Which occupied and virtual blocks of T1 and T2 matter: five empty orbitals and two lone pairs of Al₄²⁺ as a flat three-armed star with edges of 3.20 Å

Al₄²⁺, as a flat three-armed star (centre last) with edges of 3.20 Å. It lies in the xz plane. We keep 4 electrons in 7 localized RHF/6-31G* orbitals, and freeze the other 46. Filled in the mean field: 1 = s(Al4), 2 = py(Al4). Empty: 3 = py(Al1), 4 = py(Al2), 5 = py(Al3), 6 = px(Al4), 7 = pz(Al4).

H = Σ h_pq E_pq + ½ Σ (pq|rs)(E_pq E_rs − δ_qr E_ps), where E_pq = a_p†a_q + b_p†b_q, and a and b annihilate up and down electrons. Our bounds are for this finite model, defined by these rounded integrals, with h_pq = h_qp, (pq|rs) = (qp|rs) = (rs|pq) and all others zero. Repulsion integrals under 4 were replaced by their mean field. All energies are in millihartree.
h11 = −1477, h22 = −1108, h33 = −866, h44 = −866, h55 = −866, h66 = −1200, h77 = −1200, h23 = 90, h24 = 90, h25 = 90, h34 = −28, h35 = −28, h45 = −28
(11|11) = 336, (11|22) = 247, (11|33) = 173, (11|44) = 173, (11|55) = 173, (11|66) = 323, (11|77) = 323, (22|22) = 213, (22|33) = 164, (22|44) = 164, (22|55) = 164, (22|66) = 236, (22|77) = 236, (33|33) = 280, (33|44) = 108, (33|55) = 108, (33|66) = 166, (33|77) = 176, (44|44) = 280, (44|55) = 108, (44|66) = 174, (44|77) = 169, (55|55) = 280, (55|66) = 174, (55|77) = 169, (66|66) = 335, (66|77) = 297, (77|77) = 335
(12|12) = 39, (13|13) = 9, (14|14) = 9, (15|15) = 9, (16|16) = 68, (17|17) = 68, (23|23) = 30, (24|24) = 30, (25|25) = 30, (26|26) = 12, (27|27) = 12, (37|37) = 5, (46|46) = 4, (56|56) = 4, (67|67) = 19
(11|23) = −41, (11|24) = −41, (11|25) = −41, (11|34) = 19, (11|35) = 19, (11|45) = 19, (22|23) = −26, (22|24) = −26, (22|25) = −26, (22|34) = 12, (22|35) = 12, (22|45) = 12, (33|17) = 22, (33|23) = 41, (33|24) = −22, (33|25) = −22, (33|45) = 9, (44|16) = 19, (44|17) = −11, (44|23) = −22, (44|24) = 41, (44|25) = −22, (44|35) = 9, (44|67) = −4, (55|16) = −19, (55|17) = −11, (55|23) = −22, (55|24) = −22, (55|25) = 41, (55|34) = 9, (55|67) = 4, (66|17) = 9, (66|23) = −37, (66|24) = −34, (66|25) = −34, (66|34) = 16, (66|35) = 16, (66|45) = 15, (77|17) = −9, (77|23) = −33, (77|24) = −36, (77|25) = −36, (77|34) = 16, (77|35) = 16, (77|45) = 16
(12|13) = −17, (12|14) = −17, (12|15) = −17, (13|14) = 8, (13|15) = 8, (14|15) = 8, (16|24) = 11, (16|25) = −11, (16|67) = 9, (17|23) = 13, (17|24) = −6, (17|25) = −6, (23|24) = 5, (23|25) = 5, (23|34) = −7, (23|35) = −7, (24|25) = 5, (24|34) = −7, (24|45) = −7, (25|35) = −7, (25|45) = −7, (26|36) = −5, (26|46) = −4, (26|56) = −4, (27|37) = −4, (27|47) = −5, (27|57) = −5

We want the energy E of the lowest singlet to within 0.1, using only some blocks of the three-index conditions. A block takes each factor from one class of the mean field's orbitals: occupied (o), {1,2}; virtual (v), {3,4,5,6,7}. The variational 2-RDM (two-electron reduced density matrix) lower bound, or bootstrap, is a semidefinite program. Its unknowns are the one- and two-body moments (expectation values), and it minimizes ⟨H⟩ under conditions that the true state meets. The moments that it finds, the minimizer, need not be those of any state. They can be taken real, and averaged over spin rotations and the changes of orbitals' signs that leave H unchanged. We start with the sum rules ⟨N⟩ = 4, ⟨E_pq N⟩ = 4⟨E_pq⟩ and ⟨S²⟩ = 0, and with ⟨O†O⟩ ≥ 0 for every O that removes two electrons (the P condition), adds two (Q) or moves one (G). At each step we try further conditions, shortlist them, and from that list keep the cheapest that meets the target, or else the cheapest that gains at least three quarters as much as the best. A new block can be a matrix of its own, or share one with other blocks, which adds the entries between them. If it joins the last matrix that we kept, we count only the rise in cost.

For orbital 1, say, α1 = a1†a1, β1 = b1†b1, α1′ = 1 − α1, n1 = E11, m1 = 2 − n1, S1 is its spin, and z1 and d1 project on zero and double occupation. A configuration lists the number of electrons in each orbital. The upper bound comes from a trial state, here the lowest singlet eigenvector, at −3741.574. Its main configurations, with their weights rounded down, are 2200000 92.1%, 0200020 1.0%, 0200002 1.0%, 2002000 0.97%, 2000200 0.97%, 2020000 0.97%. Numbers are computed in floating point unless they are called proved. Proved bounds are rounded outwards. Unproved energies and gains can be off by 1 in their last digit, as we round them so that they add up. Working uses the printed numbers, an expectation value given without working uses the unrounded moments, and a 0 may be a small number rounded.

Step 1. P, Q and G give −3745.322, which leaves a gap of 3.748. We show a few of the moments, rounded, in units of 10⁻⁴. We mostly pick ones that differ a lot from the trial state's, or that a test below depends on.
moment | meaning | trial state | minimizer
m2 | holes in py(Al4) | 920 | 1314
z1 | s(Al4) empty | 238 | 328
m1m2 | holes in s(Al4) times holes in py(Al4) | 138 | 714
m2n6 | holes in py(Al4) times electrons in px(Al4) | 105 | 506
S1·S2 | spin correlation of s(Al4) and py(Al4) | 6 | 35
E61² | a pair from s(Al4) to px(Al4) | −2094 | −2306
E71² | a pair from s(Al4) to pz(Al4) | −2092 | −2299
Against the trial state, the minimizer changes the terms of H that move no electrons by +5.90. Among the others, it saves most on moving a pair from s(Al4) to px(Al4) (−1.44), then a pair from s(Al4) to pz(Al4) (−1.40), then two electrons from s(Al4) and py(Al4) to py(Al1) and pz(Al4) (−1.01).
With K = n3 + n4 + n5 + n6 + n7 electrons excited, ⟨K(K − 1)⟩/⟨K⟩ would be 1 for double excitations alone. It is 0.99 in the trial state and 1.55 in the minimizer, whose excitations come in larger bunches.

To find the numbered tests, we scan thousands of simple three-index inequalities at the minimizer, and pick a few that it breaks, favouring short ones with a large estimated gain.

Erdahl's T2 condition is ⟨O†O + OO†⟩ ≥ 0 for any sum O of products of a creator followed by two annihilators. The three-body terms cancel.
(1) This tests the amplitude for moving two electrons from s(Al4) and py(Al1) to py(Al4) and pz(Al4) with the T2 operators u = b1†a1b2, v = b1†a1b3 and w = b7†a1b3, writing (u,v) for ⟨u†v + vu†⟩.
(u,u) = ⟨α1β1′β2 + α1′β1β2′⟩ = ⟨½ m1 − z1 − ⅔ S1·S2⟩ = ½(681) − 328 − ⅔(35) ≈ −10.8, which is already impossible
(v,v) = ⟨α1β1′β3 + α1′β1β3′⟩ = ⟨½ m1 − z1 − ⅔ S1·S3⟩ = ½(681) − 328 − ⅔(−6) = 16.5
(w,w) = ⟨α1β3β7′ + α1′β3′β7⟩ = ⟨½ n3 − ¼ m1n3 + ¼ m1n7 − ¼ n3n7 − ⅓ S1·S3 + ⅓ S1·S7 − ⅓ S3·S7⟩ = ½(395) − ¼(135) + ¼(830) − ¼(75) − ⅓(−6) + ⅓(−11) − ⅓(5) ≈ 349
(u,v) = ⟨−b3†b2α1′ + b3†b2β1′⟩ = ⟨−⅙ E32m1 + ⅓ E31E12⟩ = −⅙(−2) + ⅓(23) = 8
(u,w) = ⟨b2†b7†b3b1⟩ = ⟨⅙ E21E73 − ⅙ E71E23⟩ = ⅙(−133) − ⅙(282) ≈ −69
(v,w) = ⟨b7†b1α1′ − b7†b1β3⟩ = ⟨½ E71m1 − ⅙ E71n3 + ⅙ E31E73⟩ = ½(−1) − ⅙(−126) + ⅙(64) ≈ 31
For O = 5u − 2v + w, (O,O) = 25(−10.8) + 4(16.5) + 349 − 20(8) + 10(−69) − 4(31) = −829, which is impossible. The trial state gives 849.

T2′ extends T2 by letting each of its two squares add its own single annihilators, on any of the same orbitals, to O.
(2) This tests the amplitude for moving two electrons from s(Al4) and py(Al1) to py(Al4) and pz(Al4) with the T2′ operators u = a1E12, v = m1a2 and w = E73a1.
(u,u) = ⟨m1 − z1 − 2 S1·S2⟩ = 681 − 328 − 2(35) = 283
(v,v) = ⟨m1 + 2 z1⟩ = 681 + 2(328) = 1337
(w,w) = ⟨n3 − ½ m1n3 + ½ m1n7 − ½ n3n7 − 2 S3·S7⟩ = 395 − ½(135) + ½(830) − ½(75) − 2(5) = 695
(u,v) = ⟨½ m1 + z1⟩ = ½(681) + 328 = 668.5
(u,w) = ⟨E21E73⟩ = −133
(v,w) = ⟨½ E21E73⟩ = ½(−133) = −66.5
For O = 6u − 3v + w, (O,O) = 36(283) + 9(1337) + 695 − 36(668.5) + 12(−133) − 6(−66.5) = −2347, which is impossible. The trial state gives 1676.

T1 is like T2, but for products of three annihilators.
A condition's cost is its number of Lagrange multipliers: one for an equation or inequality, and r(r + 1)/2 for each spin block with r rows, which makes 3724 for P, Q and G. Its least eigenvalue is that of its matrix at the current minimizer, in the moments' units, with a row for each distinct product of operators. Its gain is the rise in the bound when we add it and solve again.
condition | cost | least eigenvalue | gain
T1 on ooo | 3 | 9211 | 0.000
T1 on oov | 225 | 4.7 | 0.000
T1 on ovv | 1485 | −21 | 0.151
T1 on vvv | 875 | 9342 | 0.000
T2 on o†oo | 39 | −36 | 0.038
T2 on o†ov | 1030 | −44 | 0.296
T2 on o†vv | 1485 | 9184 | 0.000
T2 on v†oo | 225 | 9134 | 0.000
T2 on v†ov | 6325 | −63 | 0.831
T2 on v†vv | 9150 | −18 | 0.104
We keep T2 on v†ov, and the gap falls to 2.917.

Step 2.
moment | meaning | trial state | minimizer
m2 | holes in py(Al4) | 920 | 1502
z1 | s(Al4) empty | 238 | 310
m1m2 | holes in s(Al4) times holes in py(Al4) | 138 | 805
m1n6 | holes in s(Al4) times electrons in px(Al4) | 497 | 789
E71E32 | electrons from s(Al4) to pz(Al4) and from py(Al4) to py(Al1) | −1002 | −1386
⟨K(K − 1)⟩/⟨K⟩ is 1.56, against 0.99 in the trial state.

(3) This tests the amplitude for moving an electron from s(Al4) to pz(Al4) with the T1 operators u = a1a6b7, v = a1b6a7 and w = a1b1a6.
(u,u) = ⟨α1α6β7 + α1′α6′β7′⟩ = ⟨½ m1 − ¼ m1n6 − ¼ m1n7 + ¼ n6n7 + ⅓ S1·S6 − ⅓ S1·S7 − ⅓ S6·S7⟩ = 1
(v,v) = ⟨α1β6α7 + α1′β6′α7′⟩ = ⟨½ m1 − ¼ m1n6 − ¼ m1n7 + ¼ n6n7 − ⅓ S1·S6 + ⅓ S1·S7 − ⅓ S6·S7⟩ = 1
(w,w) = ⟨α1β1α6 + α1′β1′α6′⟩ = ⟨½ n6 + z1 − ½ m1n6⟩ = 145
(u,v) = ⟨−a6†b7†b6a7⟩ = ⟨⅔ S6·S7⟩ = 13
(u,w) = ⟨b7†b1α1′ − b7†b1α6⟩ = ⟨½ E71m1 − ⅓ E71n6 − ⅙ E61E76⟩ = 29
(v,w) = ⟨a7†b6†b1a6⟩ = ⟨⅙ E71n6 + ⅓ E61E76⟩ = −26
For O = 3u − 3v − w, (O,O) = 9(1) + 9(1) + 145 − 18(13) − 6(29) + 6(−26) = −401, which is impossible. The trial state gives 727.

(4) This tests the spins and occupations of s(Al4) and py(Al4) with the T2′ operators u = b1†a1b2, v = α1′a2 and w = β1′a2.
(u,u) = ⟨α1β1′β2 + α1′β1β2′⟩ = ⟨½ m1 − z1 − ⅔ S1·S2⟩ = ½(653) − 310 − ⅔(47) ≈ −14.8, which is already impossible
(v,v) = ⟨α1′α2 + α1′α2′⟩ = ⟨½ m1⟩ = ½(653) = 326.5
(w,w) = ⟨β1′α2 + β1′α2′⟩ = ⟨½ m1⟩ = ½(653) = 326.5
(u,v) = ⟨−a1†b2†b1a2⟩ = ⟨⅔ S1·S2⟩ = ⅔(47) ≈ 31
(u,w) = ⟨a1†b2†b1a2⟩ = ⟨−⅔ S1·S2⟩ = −⅔(47) ≈ −31
(v,w) = ⟨α1′β1′⟩ = ⟨z1⟩ = 310
For O = 2u − v + w, (O,O) = 4(−14.8) + 326.5 + 326.5 − 4(31) + 4(−31) − 2(310) ≈ −274, which is impossible. The trial state gives 211.

From here on we list a block on its own only if its least eigenvalue is negative, and among the six lowest for single blocks. We try only a few shared matrices: up to five that add a block to the last matrix that we kept and, from step 3, up to two that pair new blocks of the other type, T1 or T2. Where there are more to choose from, we compare their least eigenvalues, and favour low ones. We solve with 14 conditions, and list 8.
condition | cost | least eigenvalue | gain
T1 on ovv | 1485 | −15 | 0.069
T2 on o†oo | 39 | −48 | 0.103
T2 on o†ov | 1030 | −14 | 0.041
T2 on v†ov and o†oo in one matrix | 939 | −69 | 0.598
T2 on v†ov and o†ov in one matrix | 6030 | −51 | 0.850
T2 on v†ov and o†vv in one matrix | 7485 | −65 | 0.461
T2 on v†ov and v†oo in one matrix | 2475 | −3.0 | 0.026
T2 on v†ov and v†vv in one matrix | 24150 | −84 | 0.669
The last addition has raised the gain of T2 on o†oo from 0.038 to 0.103. We keep T2 on v†ov and o†ov in one matrix, and the gap falls to 2.067.

Step 3.
moment | meaning | trial state | minimizer
m2 | holes in py(Al4) | 920 | 1346
z1 | s(Al4) empty | 238 | 276
m1m2 | holes in s(Al4) times holes in py(Al4) | 138 | 590
S1·S2 | spin correlation of s(Al4) and py(Al4) | 6 | 37
E71E32 | electrons from s(Al4) to pz(Al4) and from py(Al4) to py(Al1) | −1002 | −1379
⟨K(K − 1)⟩/⟨K⟩ is 1.40, against 0.99 in the trial state.

(5) This tests the amplitude for moving two electrons from s(Al4) and py(Al1) to py(Al4) and pz(Al4) with the T2 operators u = b1†a1b2, v = b6†b2a6 and w = b7†a1b3.
(u,u) = ⟨α1β1′β2 + α1′β1β2′⟩ = ⟨½ m1 − z1 − ⅔ S1·S2⟩ = ½(611) − 276 − ⅔(37) ≈ 4.8
(v,v) = ⟨β2α6β6′ + β2′α6′β6⟩ = ⟨½ n6 − d6 − ⅔ S2·S6⟩ = ½(395) − 147 − ⅔(−27) = 68.5
(w,w) = ⟨α1β3β7′ + α1′β3′β7⟩ = ⟨½ n3 − ¼ m1n3 + ¼ m1n7 − ¼ n3n7 − ⅓ S1·S3 + ⅓ S1·S7 − ⅓ S3·S7⟩ = ½(388) − ¼(131) + ¼(679) − ¼(100) − ⅓(−7) + ⅓(−33) − ⅓(0) ≈ 297
(u,v) = ⟨a1†b6†b1a6⟩ = ⟨−⅔ S1·S6⟩ = −⅔(−33) = 22
(u,w) = ⟨b2†b7†b3b1⟩ = ⟨⅙ E21E73 − ⅙ E71E23⟩ = ⅙(−105) − ⅙(233) ≈ −56
(v,w) = 0
For O = 6u − 2v + w, (O,O) = 36(4.8) + 4(68.5) + 297 − 24(22) + 12(−56) − 4(0) ≈ −456, which is impossible. The trial state gives 693.

(6) This tests the spins and occupations of s(Al4) and py(Al4) with the T2′ operators u = a1E12, v = m1a2 and w = E64a1.
(u,u) = ⟨m1 − z1 − 2 S1·S2⟩ = 611 − 276 − 2(37) = 261
(v,v) = ⟨m1 + 2 z1⟩ = 611 + 2(276) = 1163
(w,w) = ⟨n4 − ½ m1n4 + ½ m1n6 − ½ n4n6 − 2 S4·S6⟩ = 388 − ½(131) + ½(680) − ½(92) − 2(−6) = 628.5
(u,v) = ⟨½ m1 + z1⟩ = ½(611) + 276 = 581.5
(u,w) = ⟨E21E64⟩ = −90
(v,w) = ⟨½ E21E64⟩ = ½(−90) = −45
For O = 8u − 4v + w, (O,O) = 64(261) + 16(1163) + 628.5 − 64(581.5) + 16(−90) − 8(−45) = −2355.5, which is impossible. The trial state gives 3070.

We solve with 14 conditions, and list 7.
condition | cost | least eigenvalue | gain
T2 on o†oo | 39 | −21 | 0.036
T2 on v†ov, o†ov and o†oo in one matrix | 1299 | −53 | 0.527
T2 on v†ov, o†ov and o†vv in one matrix | 9885 | −43 | 0.306
T2 on v†ov, o†ov and v†oo in one matrix | 3375 | −10 | 0.109
T2 on v†ov, o†ov and v†vv in one matrix | 30150 | −23 | 0.779
T1 on oov and vvv in one matrix | 1950 | −18 | 0.050
T1 on ovv and vvv in one matrix | 4560 | 0.03 | 0.000
We keep T2 on v†ov, o†ov and v†vv in one matrix, and the gap falls to 1.288.

Step 4. The unit is now 10⁻⁵.
moment | meaning | trial state | minimizer
m2 | holes in py(Al4) | 9204 | 11961
z1 | s(Al4) empty | 2380 | 2624
m1m2 | holes in s(Al4) times holes in py(Al4) | 1380 | 3905
S1·S2 | spin correlation of s(Al4) and py(Al4) | 57 | 371
E71E32 | electrons from s(Al4) to pz(Al4) and from py(Al4) to py(Al1) | −10023 | −12480
Against the trial state, the minimizer changes the terms of H that move no electrons by +2.79. Among the others, it saves most on moving two electrons from s(Al4) and py(Al4) to py(Al1) and pz(Al4) (−0.64), then a pair from s(Al4) to px(Al4) (−0.45), then two electrons from s(Al4) and py(Al4) to py(Al2) and px(Al4) (−0.44).
⟨K(K − 1)⟩/⟨K⟩ is 1.24, against 0.99 in the trial state.

(7) This tests the spins and occupations of s(Al4), py(Al4) and px(Al4) with the T2 operators u = b1†a1b2, v = b6†b2a6 and w = b7†b2a7.
(u,u) = ⟨α1β1′β2 + α1′β1β2′⟩ = ⟨½ m1 − z1 − ⅔ S1·S2⟩ = ½(5967) − 2624 − ⅔(371) ≈ 112
(v,v) = ⟨β2α6β6′ + β2′α6′β6⟩ = ⟨½ n6 − d6 − ⅔ S2·S6⟩ = ½(3705) − 1455 − ⅔(−246) = 561.5
(w,w) = ⟨β2α7β7′ + β2′α7′β7⟩ = ⟨½ n7 − d7 − ⅔ S2·S7⟩ = ½(3715) − 1459 − ⅔(−242) ≈ 560
(u,v) = ⟨a1†b6†b1a6⟩ = ⟨−⅔ S1·S6⟩ = −⅔(−312) = 208
(u,w) = ⟨a1†b7†b1a7⟩ = ⟨−⅔ S1·S7⟩ = −⅔(−311) ≈ 207
(v,w) = ⟨−a6†b7†b6a7⟩ = ⟨⅔ S6·S7⟩ = ⅔(11) ≈ 7.3
For O = 5u − 2v − 2w, (O,O) = 25(112) + 4(561.5) + 4(560) − 20(208) − 20(207) + 8(7.3) ≈ −956, which is impossible. The trial state gives 3173.

We solve with 12 conditions, and list 6.
condition | cost | least eigenvalue | gain
T2 on o†oo | 39 | −150 | 0.020
T2 on v†ov, o†ov, v†vv and o†oo in one matrix | 2399 | −403 | 0.467
T2 on v†ov, o†ov, v†vv and o†vv in one matrix | 17135 | −362 | 0.245
T2 on v†ov, o†ov, v†vv and v†oo in one matrix | 6125 | −279 | 0.443
T1 on oov and vvv in one matrix | 1950 | −122 | 0.051
T1 on ovv and vvv in one matrix | 4560 | 1.4 | 0.000
We keep T2 on v†ov, o†ov, v†vv and o†oo in one matrix, and the gap falls to 0.821.

Step 5. The unit is now 10⁻⁴.
moment | meaning | trial state | minimizer
m2 | holes in py(Al4) | 920 | 1191
m1m2 | holes in s(Al4) times holes in py(Al4) | 138 | 446
n6n7 | electrons in px(Al4) times electrons in pz(Al4) | 3 | 186
E76² | a pair from px(Al4) to pz(Al4) | 244 | 211
E71E32 | electrons from s(Al4) to pz(Al4) and from py(Al4) to py(Al1) | −1002 | −1208
⟨K(K − 1)⟩/⟨K⟩ is 1.30, against 0.99 in the trial state.

(8) This tests the amplitude for moving a pair from s(Al4) to px(Al4) with the T2 operators u = b6†a1a7, v = b7†a1a6 and w = b1†a6a7.
(u,u) = ⟨α1β6′α7 + α1′β6α7′⟩ = ⟨½ n7 + ¼ m1n6 − ¼ m1n7 − ¼ n6n7 + ⅓ S1·S6 + ⅓ S1·S7 + ⅓ S6·S7⟩ = 112
(v,v) = ⟨α1α6β7′ + α1′α6′β7⟩ = ⟨½ n6 − ¼ m1n6 + ¼ m1n7 − ¼ n6n7 + ⅓ S1·S6 + ⅓ S1·S7 + ⅓ S6·S7⟩ = 112
(w,w) = ⟨β1′α6α7 + β1α6′α7′⟩ = ⟨1 − ½ m1 − ½ n6 − ½ n7 + ¼ m1n6 + ¼ m1n7 + ¼ n6n7 + ⅓ S1·S6 + ⅓ S1·S7 + ⅓ S6·S7⟩ = 9704
(u,v) = ⟨−a7†b7†b6a6⟩ = ⟨−½ E76²⟩ = −106
(u,w) = ⟨−a6†b6†b1a1⟩ = ⟨−½ E61²⟩ = 1073
(v,w) = ⟨a7†b7†b1a1⟩ = ⟨½ E71²⟩ = −1069
For O = 9u − 9v − 2w, (O,O) = 81(112) + 81(112) + 4(9704) − 162(−106) − 36(1073) + 36(−1069) = −2980, which is impossible. The trial state gives 2923.

We solve with 10 conditions, and list 4.
condition | cost | least eigenvalue | gain
T2 on v†ov, o†ov, v†vv, o†oo and o†vv in one matrix | 17575 | −54 | 0.639
T2 on v†ov, o†ov, v†vv, o†oo and v†oo in one matrix | 6295 | −40 | 0.290
T1 on oov and vvv in one matrix | 1950 | −26 | 0.112
T1 on oov and ovv in one matrix | 2810 | 0.24 | 0.000
The last addition has raised the gain of T1 on oov and vvv in one matrix from 0.051 to 0.112. We keep T2 on v†ov, o†ov, v†vv, o†oo and o†vv in one matrix, and the gap falls to 0.182.

Step 6. The unit is now 10⁻⁵.
moment | meaning | trial state | minimizer
m1 | holes in s(Al4) | 5617 | 5749
m2 | holes in py(Al4) | 9204 | 9394
n6n7 | electrons in px(Al4) times electrons in pz(Al4) | 27 | 85
E61² | a pair from s(Al4) to px(Al4) | −20935 | −21052
E71E32 | electrons from s(Al4) to pz(Al4) and from py(Al4) to py(Al1) | −10023 | −10336

We solve with 8 conditions, and list 3.
condition | cost | least eigenvalue | gain
T2 on v†ov, o†ov, v†vv, o†oo, o†vv and v†oo in one matrix | 7395 | −13 | 0.044
T1 on oov and vvv in one matrix | 1950 | 65 | 0.000
T1 on ovv and vvv in one matrix | 4560 | 121 | 0.000
The last addition has cut the gain of T1 on oov and vvv in one matrix from 0.112 to 0.000. We keep T2 on v†ov, o†ov, v†vv, o†oo, o†vv and v†oo in one matrix, and the gap falls to 0.138.

In one more step we solve with 6 conditions, but find none that narrows the gap, so we stop.

These six additions cost 69874, and fall short of the target. For comparison, P, Q and G would leave 2.470 with all of T1 at a cost of 6958, or 0.138 with all of T2′ at a cost of 74781.

For the conditions that we kept, the Lagrange multipliers write H as a constant plus terms with nonnegative expectation values (a sum-of-squares certificate, too long to print). Rounding them and the trial state, checking in exact arithmetic and rounding the result outwards proves −3741.713 ≤ E ≤ −3741.574.
Evaluating the certificate in the trial state shows where the remaining gap is, rounded so as to add up: 0.013 in P, 0.017 in G and 0.108 in T2 on v†ov, o†ov, v†vv, o†oo, o†vv and v†oo in one matrix. The other condition has under 0.001.